Bounds on BeH₄⁶⁺ (centred square, R = 0.8 bohr) carried over from other molecules

Two electrons move in the continuum around fixed nuclei: H(1), H(2), H(3) and H(4) go round a square, at a distance R from Be at its centre, where R = 0.8. In atomic units Ĥ = h₁ + h₂ + 1/r₁₂, with h = −∇²/2 − 4/r_Be − 1/r_H(1) − 1/r_H(2) − 1/r_H(3) − 1/r_H(4). Energies omit the nuclear repulsion, 4·4/0.8 + 4·1/1.131 + 2·1/1.6 ≈ 24.79. The point group is D4h, with Be at (0, 0, 0) and H(1) at (0.80, 0, 0) and the others placed by symmetry. How well do certified results for other charges and sizes bound the energy E of its lowest singlet and triplet, with no new integral?

Bounds are rounded outwards (lower ones down, upper ones up), with L/κ and its weighted sum rounded down and the cost of missing charge up. Percentages come from the printed numbers.

Let another molecule have the certified lower bound L, and fit on some of these centres when enlarged κ times. Scaling gives κT − ΣZ/r + 1/r₁₂ ≥ L/κ with its charges Z, where T is the kinetic energy. Averaging over equivalent placings shares those charges out. From a library of solved molecules of comparable charge and size, a linear program picks some, with weights w that use no more repulsion than Ĥ has (Σw ≤ 1), and leave a share t = 1 − Σwκ ≥ 0 of T. If charges totalling z are missing once w is rounded down, they and tT are bounded like a hydrogenic atom, which costs z²/t for singlets and 5z²/(8t) for triplets. Then E is at least Σ wL/κ less that cost. Each row names a molecule, its charges and the centres that it is put on, and κ is the first two centres' distance here over that in the molecule (rounded up if irrational).

singlets of diatomics | L | κ | Z at Be | Z at H(1) | L/κ | w
Be₂⁶⁺ (4, 4) on Be, H(1) | −26.344 | 0.8/0.8 = 1 | 4 | 1 | −26.344 | 1
weighted sum |  | 1 | 4 | 1 | −26.3440 | 1

No charge is missing, so E ≥ −26.3440.

singlets of up to four centres | L | κ | Z at Be | Z at H(1) | L/κ | w
LiHe₂⁵⁺ (2, 3, 2) on H(1), Be, H(3) | −15.426 | 0.8/1 = 0.8 | 3 | 1 | −19.283 | 1/13
BHeH⁶⁺ (2, 5, 1) on H(1), Be, H(3) | −32.071 | 0.8/0.6 = 4/3 | 5 | 0.75 | −24.054 | 6/13
BeLiHe⁷⁺ (3, 4, 2) on H(1), Be, H(3) | −26.506 | 0.8/0.8 = 1 | 4 | 1.25 | −26.506 | 1/13
LiHe₂H⁶⁺ (3, 2, 2, 1) on Be, H(1), H(3), H(2) | −15.395 | 0.8/1.25 = 0.64 | 3 | 1.25 | −24.055 | 5/13
weighted sum |  | 1 | 4 | 1 | −23.8760 | 1

No charge is missing, so E ≥ −23.8760.

singlets of up to five centres | L | κ | Z at Be | Z at H(1) | L/κ | w
HeH₄⁴⁺ (2, 1, 1, 1, 1) on Be, H(1), H(2), H(3), H(4) | −6.915 | 0.8/2 = 0.4 | 2 | 1 | −17.288 | 0.281
LiH₄⁵⁺ (3, 1, 1, 1, 1) on Be, H(1), H(2), H(3), H(4) | −15.207 | 0.8/1 = 0.8 | 3 | 1 | −19.009 | 0.718
weighted sum |  | 0.6868 | 2.716 | 0.999 | −18.5064 | 0.999

With z = 1.284 + 4·0.001 and t = 0.3132, E ≥ −18.5064 − 5.2968 = −23.8032. From above, the library's best singlet trial function for this shape, that of LiH₄⁵⁺ (3, 1, 1, 1, 1) on Be, H(1), H(2), H(3), H(4), with κ = 0.8, has T ≤ 7.732, 1/r₁₂ ≤ 1.635 and Σ1/r ≥ 5.519 at Be and 2.003 at H(1)/H(2)/H(3)/H(4), so E ≤ 7.732/0.8² + (1.635 − 4·5.519 − 4·2.003)/0.8 ≤ −23.485.

triplets of diatomics | L | κ | Z at Be | Z at H(1) | L/κ | w
LiHe³⁺ (3, 2) on Be, H(1) | −9.062 | 0.8/1.5 = 8/15 | 3 | 0.5 | −16.992 | 0.242
BeLi⁵⁺ (4, 3) on Be, H(1) | −19.152 | 0.8/0.8 = 1 | 4 | 0.75 | −19.152 | 0.405
CB⁹⁺ (6, 5) on Be, H(1) | −46.157 | 0.8/0.6 = 4/3 | 6 | 1.25 | −34.618 | 0.275
C₂¹⁰⁺ (6, 6) on H(1), H(3) | −44.837 | 1.6/1.25 = 1.28 | 0 | 3 | −35.029 | 0.076
weighted sum |  | 74851/75000 | 3.996 | 0.9965 | −24.0508 | 0.998

With z = 0.004 + 4·0.0035 and t = 149/75000, E ≥ −24.0508 − 0.1020 = −24.1528.

triplets of up to four centres | L | κ | Z at Be | Z at H(1) | L/κ | w
HeH₃³⁺ (2, 1, 1, 1) on Be, H(1), H(3), H(2) | −5.881 | 0.8/1.5 = 8/15 | 2 | 0.75 | −11.027 | 2/3
He₄⁶⁺ (2, 2, 2, 2) on Be, H(1), H(3), H(2) | −11.869 | 0.8/1.25 = 0.64 | 2 | 1.5 | −18.546 | 1/3
weighted sum |  | 128/225 | 2 | 1 | −13.5334 | 1

With z = 2 and t = 97/225, E ≥ −13.5334 − 5.7990 = −19.3324.

triplets of up to five centres | L | κ | Z at Be | Z at H(1) | L/κ | w
HeH₄⁴⁺ (2, 1, 1, 1, 1) on Be, H(1), H(2), H(3), H(4) | −5.985 | 0.8/2 = 0.4 | 2 | 1 | −14.963 | 0.082
LiH₄⁵⁺ (3, 1, 1, 1, 1) on Be, H(1), H(2), H(3), H(4) | −12.210 | 0.8/1 = 0.8 | 3 | 1 | −15.263 | 0.917
weighted sum |  | 0.7664 | 2.915 | 0.999 | −15.2232 | 0.999

With z = 1.085 + 4·0.001 and t = 0.2336, E ≥ −15.2232 − 3.1730 = −18.3962. From above, the library's best triplet trial function for this shape, that of LiH₄⁵⁺ (3, 1, 1, 1, 1) on Be, H(1), H(2), H(3), H(4), with κ = 0.8, has T ≤ 6.706, 1/r₁₂ ≤ 0.862 and Σ1/r ≥ 3.986 at Be and 1.953 at H(1)/H(2)/H(3)/H(4), so E ≤ 6.706/0.8² + (0.862 − 4·3.986 − 4·1.953)/0.8 ≤ −18.139.

Solving this system directly shows the losses. In brackets is each bound's distance from the direct upper bound, relative to the ionization energy (the ion's ground energy, from a separate trial function, less this level's upper bound: −12.986 + 23.590 = 10.604 for ¹A₁g, −12.986 + 18.199 = 5.213 for ³Eu):

spin | direct enclosure | direct, without electron repulsion | carried lower bounds | carried upper bound
singlet | [−23.590633, −23.590487] | −25.974 (22%) | −26.3440 (26%), −23.8760 (2.7%), −23.8032 (2.0%) | −23.485 (0.99%)
triplet | [−18.200166, −18.199865] | −19.331 (22%) | −24.1528 (114%), −19.3324 (22%), −18.3962 (3.8%) | −18.139 (1.2%)

The carried bounds alone put the triplet at least 5.0888 above the singlet.